Fermions at fillings 2/7, 4/9 and 3/5 of the lowest Landau level, with V₅ = 1

Spin-polarized fermions on the infinite plane are confined to the lowest Landau level, with ν particles per flux quantum. A pair with relative angular momentum m costs Vₘ, with V₅ = 1, and all others zero. We bound e, the least energy per particle, in this projected model.

Bounds are rounded outwards: lower ones down, and upper ones (the trial states' energies) up. Gaps and percentages come from the printed numbers.

The guiding centres Rⱼ have a structure factor s = ⟨|Σⱼ exp(ik·Rⱼ)|²⟩/N ≥ 0, averaged over angles and without the mean density's peak. Write x = k² and [f] = ∫s f exp(−x/2) dx. A particle has on average aₘ = 2ν − 2(−1)ᵐ + [Lₘ] ≥ 0 partners of relative angular momentum m, with Laguerre's Lₘ(x). The statistics make aₘ = 0 for even m. Pairs of holes can't be negative in number either, so aₘ ≥ 8 − 4/ν for odd m. With U = L₅ = 1 − 5x + 5x² − (5/3)x³ + (5/24)x⁴ − (1/120)x⁵, e = ½ΣVₘaₘ = ν + 1 + [U]/2. Since s ≥ 0, any W ≤ U has [W] ≤ [U]. A certificate is a W whose moment the constraints bound from below. Interval arithmetic proves each inequality for all x > 0.

Those are the pair constraints. For three-fermion operators O, ⟨O†O + OO†⟩ ≥ 0 gives matrix conditions on the same unknowns. T2 is for a pair with odd m and a hole with angular momentum j about it, up to some m + j. Its diagonal is aₘ/4 + [ψ] ≥ 1, where ψ = 2(i!/(i + l)!) xˡ Lᵢ⁽ˡ⁾(x)² exp(−x/2), i = min(m, j) and l = |m − j|. T1 is for three particles, up to some total angular momentum, and starts with 3a₁ + a₃ ≥ 16 − 16/(3ν).

ν = 2/7. No short certificate was found that gains much.

ν = 4/9. No short certificate was found that gains much.

ν = 3/5. Take W = U.

So [W] = −28/15 + (a₅ − 4/3), and e ≥ 1.6 − 14/15 = 2/3.

Upper bounds come from Hartree–Fock states. Uniform occupation gives 2νΣVₘ, and each density wave adds its direct energy less its exchange. Laughlin's 1/p state has aₘ = 0 for m < p, so its energy is at most the largest that the constraints then allow. Six crystals that converged poorly are left out.

State | ν = 2/7 | ν = 4/9 | ν = 3/5
uniform occupation | 0.5715 | 0.889 | 1.200
stripes | 0.2687 (period 6.8) | 0.523 (period 7.8) | 0.969 (period 7.5)
triangular crystal of 2-particle bubbles | 0.2962 | – | –
triangular crystal of 3-particle bubbles | 0.0776 | – | 1.000 (of holes)
Laughlin fluid | 1.9628 (1/3 with quasiholes) | – | –
domains of Laughlin's 1/3 and 2/3 | – | 1.787 | 1.842

Optimized lower bounds follow, first from the pair constraints up to a given m, and last with one group of them left out.

Constraints | ν = 2/7 | ν = 4/9 | ν = 3/5 | Time
m ≤ 5 | 0 | 0 | 0.666 | <0.01 s
m ≤ 7 | 0 | 0 | 0.666 | 0.01 s
m ≤ 11 | 0 | 0 | 0.666 | 0.02 s
m ≤ 15 | 0 | 0 | 0.666 | 0.03 s
m ≤ 19 | 0 | 0 | 0.666 | 0.03 s
pairs and T1 to 15 | 0 | 0 | 0.666 | 0.07 s
pairs and T2 to 4 | 0 | 0 | 0.666 | 0.05 s
pairs and T2 to 10 | 0 | 0.085 | 0.666 | 0.3 s
pairs and T1 to 15 and T2 to 16 | 0 | 0.176 | 0.686 | 1.5 s
m ≤ 19 without aₘ ≥ 0 | −1.6236 | −0.819 | 0.666 | –
m ≤ 19 without hole pairs | – | – | 0 | –

With gaps relative to the best trial energy:
At ν = 2/7, 0 ≤ e ≤ 0.0776 (100%); these constraints give only the trivial lower bound.
At ν = 4/9, 0.176 ≤ e ≤ 0.523 (66%); T1 and T2 close 34% of the gap that pairs leave.
At ν = 3/5, 0.686 ≤ e ≤ 0.969 (29%); T1 and T2 close 6.6% of the gap that pairs leave.

The first amplitudes at the relaxations' optima are uncertified. They're left out for ν = 2/7 and ν = 4/9.

m | 1 | 3 | 5 | 7
ν = 3/5: aₘ with pair constraints | 2.37 | 2.91 | 1.33 | 2.44
with T1 and T2 | 2.30 | 2.06 | 1.37 | 3.31
in the best trial state | 2.59 | 2.03 | 1.94 | 2.01